CH₃ torsion in 1-bromo-1-chloroethane: the A–E splitting

The CH₃ group of 1-bromo-1-chloroethane (SMILES CC(Cl)Br) turns about its C–C bond. In cm⁻¹, on 2π-periodic functions,

H = −5.29 d²/dφ² + V, V = 1632(1 − cos 3φ)/2 + 13(1 − cos 6φ)/2.

V was fitted to MP2/def2-TZVP energies along a relaxed scan, and F = 5.29 comes from the reduced moment of inertia; the rounded numbers define H.

H mixes the waves exp(imφ) only within a class of m modulo 3. Let E_A and E_E be the lowest levels for m ≡ 0 and m ≡ 1, and bound δ = E_E − E_A. All claims are about this model, not about experiment.

Bounds, including derived ones, are rounded outwards (lower ones down, upper ones up). Widths, ratios and the difference of two Ritz values come from the printed numbers.

With c = cos 3φ, V = 829 − 816c − 13c² ≥ 0. The positive function exp(bc) has local energy Hψ/ψ = V + 47.61(bc − b²(1 − c²)). At b = 2.84 that is 444.9968 − 680.7876c + 371.0032c², least at c = 0.917, so by Barta's inequality both levels are at least 132.68.

In plane waves the diagonal is 5.29m² + 822.5, and m is coupled to m ± 3 by −408 and to m ± 6 by −3.25. For E_E keep the 7 waves m = −8, −5, −2, 1, 4, 7, 10, whose diagonal entries are 1161.06, 954.75, 843.66, 827.79, 907.14, 1081.71, 1351.5. The lowest eigenvector of this block is about (0.139, 0.342, 0.538, 0.579, 0.429, 0.221, 0.076), and gives E_E ≤ 142.3.

Since V ≥ 0 and E_E ≤ 142.3, on the omitted waves H − E_E is at least the diagonal matrix 5.29m² − 142.3, which is 497.79 at m = −11, 751.71 at m = 13, 894.54 at m = −14 and 1211.94 at m = 16, and larger beyond. Eliminating them (a Schur complement) therefore takes at most Σₘ H_am H_mb/(5.29m² − 142.3) from the block, as a matrix in a and b. The corners lose 408²/497.79 + 3.25²/894.54 = 334.42 at m = −8 and 408²/751.71 + 3.25²/1211.94 = 221.46 at m = 10; the off-diagonal entries beside them lose 2.66 and 1.76, and the diagonal loses 0.0212 at m = −5 and 0.0141 at m = 7. With 129.8 subtracted from its diagonal, the lowered block has the positive pivots 696.8, 582.9, 425.6, 302.4, 218.4, 173.1, 1.2. So E_E ≥ 129.8.

Keeping more waves of least |m| in each class gives (fewer than 3 do not bound δ, and are left out):

waves | E_A | E_E | δ | width/final δ | time
3 | ≤ 267.3 | ≤ 271.8 | no bound | – | 4 ms
5 | [5, 163] | [−210, 166] | [−373, 161] | 2.8×10⁹ | 20 ms
7 | [133.16, 141.47] | [129.8, 142.3] | [−12, 10] | 1.1×10⁸ | 30 ms
9 | [138.07, 138.52] | [137.93, 138.62] | [−0.6, 0.6] | 6300000 | 50 ms
11 | [138.262, 138.279] | [138.258, 138.286] | [−0.021, 0.024] | 230000 | 70 ms
13 | [138.26824, 138.26864] | [138.26813, 138.26889] | [−0.0006, 0.0007] | 6800 | 90 ms
15 | [138.2683482, 138.2683544] | [138.268346, 138.268361] | [−0.9×10⁻⁵, 1.3×10⁻⁵] | 110 | 100 ms
17 | [138.268349516, 138.268349584] | [138.26834968, 138.26834986] | [0.9×10⁻⁷, 3.5×10⁻⁷] | 1.4 | 200 ms
19 | [138.26834952859, 138.26834952912] | [138.2683497202, 138.2683497217] | [1.910×10⁻⁷, 1.932×10⁻⁷] | 0.011 | 200 ms
21 | [138.2683495286740, 138.2683495286770] | [138.2683497204621, 138.2683497204709] | [1.91785×10⁻⁷, 1.91797×10⁻⁷] | 6.3×10⁻⁵ | 200 ms

With 3 waves the omitted floor, 190.44 at |m| = 6, is not above the rounded upper bound 267.3, so E_A has no Schur bound. Barta's bound misses E_A by 5.6, or 2.9×10⁷ times δ, and the Schur bound overtakes it with 7 waves. The two levels' brackets separate with 17 waves. The difference of two Ritz values is no bound: with 15 waves it is 6.6×10⁻⁶. For 1-bromo-1-chloroethane the splitting is 5.7495 to 5.7500 kHz, 3.63×10⁻⁸ of the free rotor's value 5.29 cm⁻¹.

Changing one thing at a time:

change | waves | E_A | δ | lower end/1.91785×10⁻⁷
CD₃ (F = 2.68) | 29 | [99.102, 99.103] | [1.186×10⁻¹¹, 1.187×10⁻¹¹] | 6.18×10⁻⁵
CT₃ (F = 1.81) | 35 | [81.690, 81.691] | [8.302×10⁻¹⁵, 8.303×10⁻¹⁵] | 4.33×10⁻⁸
cos 6φ term dropped | 21 | [136.32, 136.33] | [2.09554×10⁻⁷, 2.09560×10⁻⁷] | 1.09
coefficient 1632 lowered to 1400 | 21 | [128.10, 128.11] | [9.553×10⁻⁷, 9.554×10⁻⁷] | 4.98
coefficient 1632 raised to 1900 | 23 | [149.15, 149.16] | [3.405×10⁻⁸, 3.406×10⁻⁸] | 0.178

Without the term in cos 6φ H is Mathieu's operator with q = 1632/47.61 ≈ 34.2785. The deep-well formula 285.66·√(2/π)·q^(3/4)·exp(−4√q) gives 2.179×10⁻⁷, which is 1.04 times the certified 2.09554×10⁻⁷.

Gaps and ratios use the printed bounds unless stated. Intermediate decimals and uncertified values are each rounded from full precision. The final splitting is the row with 21 waves.